Temple's bound for H₆⁵⁺ as a piece of the body-centred cubic lattice

Nuclei 1–6, each of charge 1, are fixed at (0,1,0), (1,0,1), (2,1,0), (2,1,2), (3,2,1) and (4,1,2), in units of 2.5/√3. An electron in ℝ³, at distances r₁, …, r₆ from them, has H = −½Δ − 1/r₁ − … − 1/r₆ in atomic units. We enclose its ground energy E from a trial function's mean ⟨H⟩ and variance σ².

Bounds are rounded outwards (lower ones down, upper ones up), and gaps come from the printed numbers. Each basis's ⟨H⟩ and Eckart's numerator are rounded up, and ρ and Eckart's denominator down.

The point group Ci makes the sites within {1,6}, {2,5} and {3,4} equivalent. The distances, which the sums use unrounded, are
site | to 1 | to 2 | to 3 | to 4 | to 5 | to 6 | others' charge/distance, summed | ⟨H⟩ in its 1s orbital
1 | 0 | 2.5 | 2.89 | 4.08 | 4.79 | 6.45 | 1.36 | −1.84
2 | 2.5 | 0 | 2.5 | 2.5 | 4.08 | 4.79 | 1.65 | −2.13
3 | 2.89 | 2.5 | 0 | 2.89 | 2.5 | 4.08 | 1.74 | −2.21

The ground state has no node, so the group leaves it unchanged, and all trial functions below are invariant too. If ρ is at most the next level of that symmetry, then ⟨(H−E)(H−ρ)⟩ ≥ 0, so E ≥ ⟨H⟩ − σ²/(ρ − ⟨H⟩) once ⟨H⟩ < ρ. Birman–Schwinger with N Sturmian shells on each of the 6 sites and a bounded tail certifies these floors under the first three such levels:
N | lowest | second | third | time
2 | −3.61 | −3.56 | −3.53 | 50 ms
4 | −2.58 | −2.16 | −2.08 | 60 ms
6 | −2.50 | −1.92 | −1.80 | 0.1 s
8 | −2.49 | −1.87 | −1.75 | 0.5 s
10 | −2.478 | −1.851 | −1.725 | 3.6 s
So take ρ = −1.86.

As a first trial function u, add up
2e^(−0.5rᵢ²) + e^(−3rᵢ²) for i = 1,6;
7e^(−0.5rᵢ²) + 4e^(−3rᵢ²) for i = 2,5;
e^(−0.1rᵢ²) + 10e^(−0.5rᵢ²) + 5e^(−3rᵢ²) for i = 3,4.
With T = −½Δ and V = T − H, normalized u has ⟨T⟩ = 0.424, ⟨V⟩ = 2.828, ‖Tu‖² = 0.684, 2⟨Tu,Vu⟩ = 3.505 and ⟨V²⟩ = 8.921. So ⟨H⟩ is in [−2.404, −2.403] and σ² = ‖Hu‖² − ⟨H⟩² ≈ 0.684 − 3.505 + 8.921 − 5.777, from unrounded integrals, is at most 0.323, which gives E ≥ −2.404 − 0.323/0.543 ≥ −3.00.

Now give each site Gaussians with exponents 0.025×2.5ʲ, j = 0–31 for s, 1–10 for p, 1–6 for d and 2–4 for f, and keep their combinations of that symmetry; the interval integrals take 16 s. Temple uses the Ritz vector, and Lehmann's bound is Temple's maximized over the basis, which grows in j or in angular momentum, whichever gives the smaller σ². The split is the percentage of σ² within 0.12 of a site, from 0.12 to 1.2, and beyond 1.2 (uncertified).
basis | size | ⟨H⟩ | σ² ≤ | split | Temple | Lehmann | its gap/(−E)
s, j≤3 | 12 | −2.377 | 0.402 | 33/50/17 | −3.16 | −3.08 | 28%
s, j≤6 | 21 | −2.419 | 0.282 | 65/20/15 | −2.93 | −2.85 | 17%
s, j≤10 | 33 | −2.421 | 0.120 | 36/28/36 | −2.64 | −2.61 | 7.6%
sp, j≤10 | 123 | −2.4712 | 0.0420 | 88/5/7 | −2.540 | −2.536 | 2.6%
sp, j≤15 | 138 | −2.4712 | 0.00868 | 45/20/35 | −2.486 | −2.485 | 0.56%
spd, j≤15 | 228 | −2.47277 | 0.00422 | 92/4/4 | −2.4797 | −2.4794 | 0.27%
spd, j≤20 | 243 | −2.47277 | 0.000734 | 55/22/23 | −2.4740 | −2.4739 | 0.046%
spd, j≤25 | 258 | −2.472773 | 0.000388 | 14/43/43 | −2.47341 | −2.47326 | 0.020%
spdf, j≤25 | 321 | −2.472815 | 9.64×10⁻⁵ | 49/29/22 | −2.47298 | −2.47294 | 0.0051%
spdf, j≤31 | 339 | −2.4728158 | 5.85×10⁻⁵ | 16/48/36 | −2.472912 | −2.472873 | 0.0023%
In the last row Temple's bound is 5.85×10⁻⁵/0.613 ≈ 9.5×10⁻⁵ under ⟨H⟩, and beats the Sturmian floor −2.478.

Raising the top exponent from 23283 to 2.3×10⁶ divides σ² by 5.7 and lifts Temple's bound by 0.0057, while the unrounded ⟨H⟩ moves by 6×10⁻⁹. A missing cusp costs variance in proportion to (charge × ψ)² at the site. The best ψ has |ψ| = 0.073 at {1,6}, |ψ| = 0.24 at {2,5} and |ψ| = 0.32 at {3,4}, which, counting every site, predicts shares of 3%, 35% and 62%; within 0.12 of the sites, the row spd, j≤15 has 3%, 34% and 63%.

Leaving out some of the 339 functions moves the two unrounded bounds as follows:
left out | ⟨H⟩ rises by | Lehmann falls by
j>10 | 5.8×10⁻⁶ | 0.056
exponents up to 0.0625 | 4.7×10⁻⁷ | 3.7×10⁻⁶
p | 0.0013 | 0.010
d | 0.0010 | 0.0040
f | 4.3×10⁻⁵ | 0.00033
those on {1,6} | 0.0016 | 0.0015
those on {2,5} | 0.016 | 0.025
those on {3,4} | 0.037 | 0.031

The second level's floor from N = 2, −3.56, is under E itself and can't serve as ρ. With ρ = −2.16 from N = 4, Temple's last gap would be 0.00019 in place of 9.5×10⁻⁵. Ignoring symmetry, ρ couldn't exceed the first excited level, about −2.161 (uncertified), which would widen the gap at least 1.9-fold. Lehmann's method with two levels under ρ = −1.73 gives E ≥ −2.472863. Its floor for the second level of this symmetry, with the second Ritz value, puts that level in [−1.83837, −1.83809], which is [0.63444, 0.63478] above E. By Eckart's inequality, at most (⟨H⟩ − E)/(ρ − E) ≤ 4.8×10⁻⁵/0.612 ≤ 7.9×10⁻⁵ of the last Ritz vector's squared norm lies outside the true state. Altogether −2.472863 ≤ E ≤ −2.4728158.